Bosons with frustrated hopping on the square lattice with diagonals at fixed chemical potential: moment bootstrap

Each site of the infinite square lattice with diagonals (both diagonals of every square are bonds) holds any number of bosons, n = b†b. A site has 4 side bonds and 4 diagonal bonds.
H = Σ_side (b_i†b_j + h.c.) + 2 Σ_diagonal (b_i†b_j + h.c.) + 8 Σ n_i(n_i − 1) − 21 Σ n_i.
Bound e, the lowest energy per site over all particle numbers.

Bounds and proved ranges are rounded outwards (lower ends down, upper ends up). Gaps come from the rounded bounds.

For a first lower bound, dropping (b_i + b_j)†(b_i + b_j) ≥ 0 from every bond leaves 8n(n − 1) − 33n on each site. For n = 0, 1, 2, … this convex function starts 0, −33, −50, −51, −36, −5, so e ≥ −51.

Trial states give the upper bounds −34.32 from a mean-field product with ⟨n⟩ = 2.16 and |⟨b⟩| = 1.33; −34.46 from a product of clusters of 4 and 2 sites.

The bootstrap works with the moments of a large periodic lattice's ground state, which stays a ground state when averaged over the space group, complex conjugation and the global phase. Let 1 be a neighbour of site 0 across a side bond and 2 be a neighbour across a diagonal bond, and average over the choices. Then
e = −21⟨n⟩ + 8⟨b†²b²⟩ + 4⟨b₀†b₁⟩ + 8⟨b₀†b₂⟩.
Minimizing this under constraints that the ground state obeys gives a lower bound. For any operators O, the matrix ⟨O†O′⟩ is positive (positivity), and ⟨[H, O]⟩ = 0 (stationarity). As no O can lower the energy, the matrix G(O, O′) = ½⟨O†[H, O′] + O′†[H, O]⟩ is positive too (stability). For example,
G(b, b) = 21⟨n⟩ − 16⟨b†²b²⟩ − 4⟨b₀†b₁⟩ − 8⟨b₀†b₂⟩
G(b†, b†) = −21 + 11⟨n⟩ + 16⟨b†²b²⟩ + 4⟨b₀†b₁⟩ + 8⟨b₀†b₂⟩
G(n, n) = −4⟨b₀†b₁⟩ − 8⟨b₀†b₂⟩
G(b², b²) = 26⟨b†²b²⟩ − 32⟨b†³b³⟩ − 8⟨b₀†²b₀b₁⟩ − 16⟨b₀†²b₀b₂⟩
G(b†b², b†b²) = 5⟨b†²b²⟩ − 27⟨b†³b³⟩ − 16⟨b†⁴b⁴⟩ − 8⟨b₀†²b₀b₁⟩ − 16⟨b₀†²b₀b₂⟩ − 4⟨b₀†³b₀²b₁⟩ − 8⟨b₀†³b₀²b₂⟩
G(b†², b†²) = −52 + 88⟨n⟩ + 166⟨b†²b²⟩ + 32⟨b†³b³⟩ + 16⟨b₀†b₁⟩ + 32⟨b₀†b₂⟩ + 8⟨b₀†²b₀b₁⟩ + 16⟨b₀†²b₀b₂⟩
G(b, b†b²) = 5⟨b†²b²⟩ − 16⟨b†³b³⟩ − 4⟨b₀†²b₀b₁⟩ − 8⟨b₀†²b₀b₂⟩

The first rung is positivity for the operators 1, b₀², b₀³, and b, b† and n on site 0 and its 8 neighbours. Later rungs add stationarity and stability, which grow with the moments in use, and these groups of operators with their adjoints (not counting any that the first rung has):
hops (16 operators): b_i†b_j, n_j on bonds at site 0
far (32 operators): b within two steps
cubics (82 operators): b_i, n_i b_i, n_i b_j, b_i†b_j² on the hops' bonds
pairs (33 operators): b_i², b_i b_j there
quartics (49 operators): b_i†²b_i², b_i†²b_i b_j, n_i n_j there
integers: ⟨O†(n₀ − m)(n₀ − m − 1)O′⟩ is positive, for m = 0…3 and O of degree 2 or less
Each dual certificate is checked in interval arithmetic. Its residual is controlled by a priori bounds ⟨b†ᵏbᵏ⟩ ≤ 3.1, 6.4, 11, 16, … for k = 1, 2, …, which follow from G(bᵏ, bᵏ) ≥ 0.

Each row keeps the earlier constraints. Where there was a choice, the first column shows the gap that each candidate would leave, and the best was taken. Gaps to −34.46 are relative to the size of the best trial state's hopping energy, which is 14.2.
gap if added | added | moments | largest matrix | e ≥ | gap | seconds (other candidates excluded)
– | first rung | 13 | 10 | −42.79 | 59% | 0.02
– | stationarity and stability | 22 | 10 | −42.79 | 59% | 0.02
hops 14%, far 59%, cubics 23%, pairs 59%, quartics 41%, integers 53% | hops | 165 | 26 | −36.43 | 14% | 0.1
far 14%, cubics 10%, pairs 11%, quartics 8.9%, integers 14% | quartics | 446 | 75 | −35.73 | 8.9% | 0.6
far 8.9%, cubics 8.0%, pairs 8.9%, integers 8.7% | cubics | 1184 | 75 | −35.59 | 8.0% | 5
far 6.1%, pairs 8.0%, integers 8.0% | far | 1524 | 75 | −35.33 | 6.1% | 13
pairs 6.1%, integers 6.1% | pairs | 1524 | 75 | −35.32 | 6.1% | 14
– | integers | 1524 | 75 | −35.32 | 6.1% | 10
The last rung has 128 stationarity equations. Its gap is 11% without stability, 10%* without quartics, 8.6% without cubics, 8.4% without hops, 8.0% without far, 6.3% without stationarity and still 6.1% without integers or without pairs. An asterisk means that the solver stalled short of the optimum, and the entry is the best that was certified with those constraints or some of them.

Some optimal moments of the first and last rungs follow. They are uncertified, and quantities at an optimum use their unrounded values. Extremizing a moment on the last rung, with the energy held below the best trial state's, proves a range for it. A dash marks a first-rung moment that isn't in e, or a range that wasn't calculated.
moment | first rung | last rung | proved range
⟨n⟩ | 2.31 | 2.18 | 2.02 to 2.30
⟨b†²b²⟩ | 3.04 | 3.11 | 2.58 to 3.54
⟨b₀†b₁⟩ | 0.00 | −0.03 | −0.16 to 0.07
⟨b₀†b₂⟩ | −2.313 | −1.799 | –
⟨n₀n₁⟩ | – | 4.733 | –
⟨b†³b³⟩ | – | 2.511 | –
At the last optimum, G(b, b†b²)² ≤ G(b, b) G(b†b², b†b²) reads 1.24² ≤ 10.4 × 9.60. The density is strictly between 2 and 3, which excludes a Mott insulator of integer filling. In all, −35.32 ≤ e ≤ −34.46. Fitted to the last rung's moments, the operator A ≈ b₀ + 1.22n₀b₀ + 0.57 Σ_side b_j + 0.74 Σ_diagonal b_j − 0.1n₀ Σ_side b_j − 0.11n₀ Σ_diagonal b_j + 0.087 Σ_side n_j b_j + 0.15 Σ_diagonal n_j b_j has ⟨A†A⟩ = 0.0066 before rounding, against 2.2 for its first term alone, so its square is a nearly tight constraint.

With stationarity, stability, hops, quartics and cubics added, at other chemical potentials:
coefficient of Σ n | e ≥ | trial state's e | ⟨n⟩
−13 | −20.23 | −19.23 | 1.42 to 1.84
−17 | −27.40 | −26.33 | 1.69 to 2.10
−25 | −44.82 | −43.61 | 2.21 to 2.60
−29 | −55.06 | −53.80 | 2.47 to 2.85